Free energy of a lattice gas with plaquette interactions

Each site of the infinite square lattice is empty (0) or occupied (1). Every 2×2 block has Boltzmann weight 1 with just a pair along x, just a diagonal pair or three particles; 2 with just a pair along y or four particles; and is otherwise forbidden. Bound κ = lim Z^(1/N), where Z sums these weights on a rectangle of N sites with free boundaries. The free energy per site is −kT ln κ.

Bounds are rounded outwards (lower ones down, upper ones up), and the gaps between them come from the printed numbers.

Let λₙ and μₙ be the growth factors of Z per row on an open strip and on a cylinder, with rows of n sites along x. Building Z column by column instead uses a matrix S that is symmetric, because the weights are mirror symmetric. Rayleigh's principle for S, with half of a strip as trial vector, gives κ^(n−m) ≥ λₙ/λₘ for odd m < n, and tr Sⁿ gives κⁿ ≤ μₙ for even n (Calkin–Wilf).

Each growth factor is the top eigenvalue of a transfer matrix T. Rows equivalent under spatial symmetry form one class. Entry (i, j) sums the weights of all rows of class j that can follow one of class i. Rows that are forbidden, or that nothing can follow, are left out.

Strip of 1, on 0, 1: T = [1 1; 1 1], so λ₁ = 2.
Strip of 2, on 00, 01, 11: T = [0 0 1; 0 3 1; 1 2 2] has the characteristic factor x³ − 5x² + 3x + 3, so λ₂ ≈ 4.0861.
Cylinder of 2, joined both ways round, on 00, 01, 11: T = [0 0 1; 0 5 1; 1 2 4] has the characteristic factor x³ − 9x² + 17x + 5, so μ₂ ≈ 6.0571.
Strip of 3, on 000, 001, 010, 011, 101, 111: T = [0 0 0 0 0 1; 0 0 0 1 0 1; 0 0 4 4 1 1; 0 1 2 5 1 2; 0 0 1 2 4 1; 1 2 1 4 1 4] maps (2, 4, 19, 19, 13, 20) to (20, 39, 185, 190, 129, 198), so 185/19 ≤ λ₃ ≤ 190/19. Numerically, λ₃ ≈ 9.9088.
Cylinder of 3, on 000, 001, 011, 111: T = [0 0 0 1; 0 0 1 1; 0 1 10 2; 1 3 6 8] maps (23, 40, 219, 297) to (297, 516, 2824, 3833), so 2824/219 ≤ μ₃ ≤ 297/23. Numerically, μ₃ ≈ 12.899.
Strip of 4, on 0000, 0001, 0010, 0011, 0101, 0110, 0111, 1001, 1011, 1111: T = [0 0 0 0 0 0 0 0 0 1; 0 0 0 0 0 0 1 0 0 1; 0 0 0 0 0 0 2 0 1 1; 0 0 0 1 0 0 1 0 1 2; 0 0 0 0 9 2 3 0 5 1; 0 0 0 0 4 8 8 1 2 2; 0 1 2 1 3 4 10 1 3 4; 0 0 0 0 0 1 2 0 0 1; 0 0 1 1 5 1 3 0 9 2; 1 2 2 4 2 2 8 1 4 8] maps (6, 12, 22, 23, 90, 128, 133, 23, 93, 138) to (138, 271, 497, 525, 2068, 2933, 3045, 532, 2135, 3165), so 271/12 ≤ λ₄ ≤ 532/23. Numerically, λ₄ ≈ 22.924.
Cylinder of 4, on 0000, 0001, 0011, 0101, 0111, 1111: T = [0 0 0 0 0 1; 0 0 0 0 1 1; 0 0 1 0 2 2; 0 0 0 17 10 1; 0 1 2 5 21 4; 1 4 8 2 16 16] maps (9, 16, 33, 175, 213, 278) to (278, 491, 1015, 5383, 6542, 8543), so 491/16 ≤ μ₄ ≤ 278/9. Numerically, μ₄ ≈ 30.727.
Cylinder of 6, on 000000, 000001, 000011, 000101, 000111, 001001, 001011, 001111, 010101, 010111, 011011, 011111, 111111: T = [0 0 0 0 0 0 0 0 0 0 0 0 1; 0 0 0 0 0 0 0 0 0 0 0 1 1; 0 0 0 0 0 0 0 1 0 0 0 2 2; 0 0 0 0 0 0 0 0 0 1 0 6 1; 0 0 0 0 1 0 0 2 0 1 0 5 4; 0 0 0 0 0 0 0 0 0 0 1 2 1; 0 0 0 0 0 0 1 1 0 5 1 12 2; 0 0 1 0 2 0 2 5 0 2 2 12 8; 0 0 0 0 0 0 0 0 65 51 12 15 1; 0 0 0 1 1 0 10 2 17 77 17 41 4; 0 0 0 0 0 1 4 4 8 34 66 40 4; 0 1 2 6 5 1 24 12 5 41 20 92 16; 1 6 12 6 24 3 24 48 2 24 12 96 64], so μ₆ ≈ 168.71.

Each eigenvalue lies between a Rayleigh quotient and the largest ratio (Tv)ᵢ/vᵢ of a positive vector (Collatz–Wielandt), and what follows uses those enclosures unrounded, or the exact values. The table skips some odd n, takes the best m, and gives the least gap so far in ln κ over the estimated entropy, Δ ≈ 0.376 per site.
n | m | κ ≥ | κ ≤ | gap/Δ | time
2 | 1 | 2.0430 | 2.4612 | 50% | <0.01 s
3 | 1 | 2.2258 | – | 27% | <0.01 s
4 | 3 | 2.3135 | 2.3544 | 4.7% | <0.01 s
5 | 3 | 2.3376 | – | 1.9% | <0.01 s
6 | 5 | 2.3451 | 2.3507 | 0.63% | <0.01 s
8 | 7 | 2.34962 | 2.35046 | 0.095% | <0.01 s
10 | 9 | 2.35030 | 2.35044 | 0.016% | 0.02 s
12 | 11 | 2.350409 | 2.350430 | 0.0024% | 0.04 s
14 | 13 | 2.3504263 | 2.3504295 | 0.00036% | 0.2 s
16 | 15 | 2.35042897 | 2.35042947 | 5.7×10⁻⁵% | 0.7 s

Parity matters here: λ₃/λ₂ = 2.425 exceeds κ and μ₃^(1/3) = 2.3452 is below κ. The trial vector may also weight the states 0, 1 along each side of the strip: (1, 3) lifts √(λ₃/λ₁) from 2.2258 to 2.3098, and (1, 2) lifts √(λ₅/λ₃) from 2.3376 to 2.3469. Strips and cylinders with rows along y give 2.35042 ≤ κ ≤ 2.35090 up to n = 10.

Altogether 0.85459785 ≤ ln κ ≤ 0.85459807. With all weights raised to the powers 1 ∓ 0.002, μ₁₆ gives κ ≤ 2.34818124 and κ ≤ 2.35268227. As ln κ is convex in that power, chords to κ ≥ 2.35042897 bound its slope, the mean log weight per site: 0.47838 ≤ ⟨ln w⟩ ≤ 0.47911. So the entropy has 0.37548 ≤ ln κ − ⟨ln w⟩ ≤ 0.37622.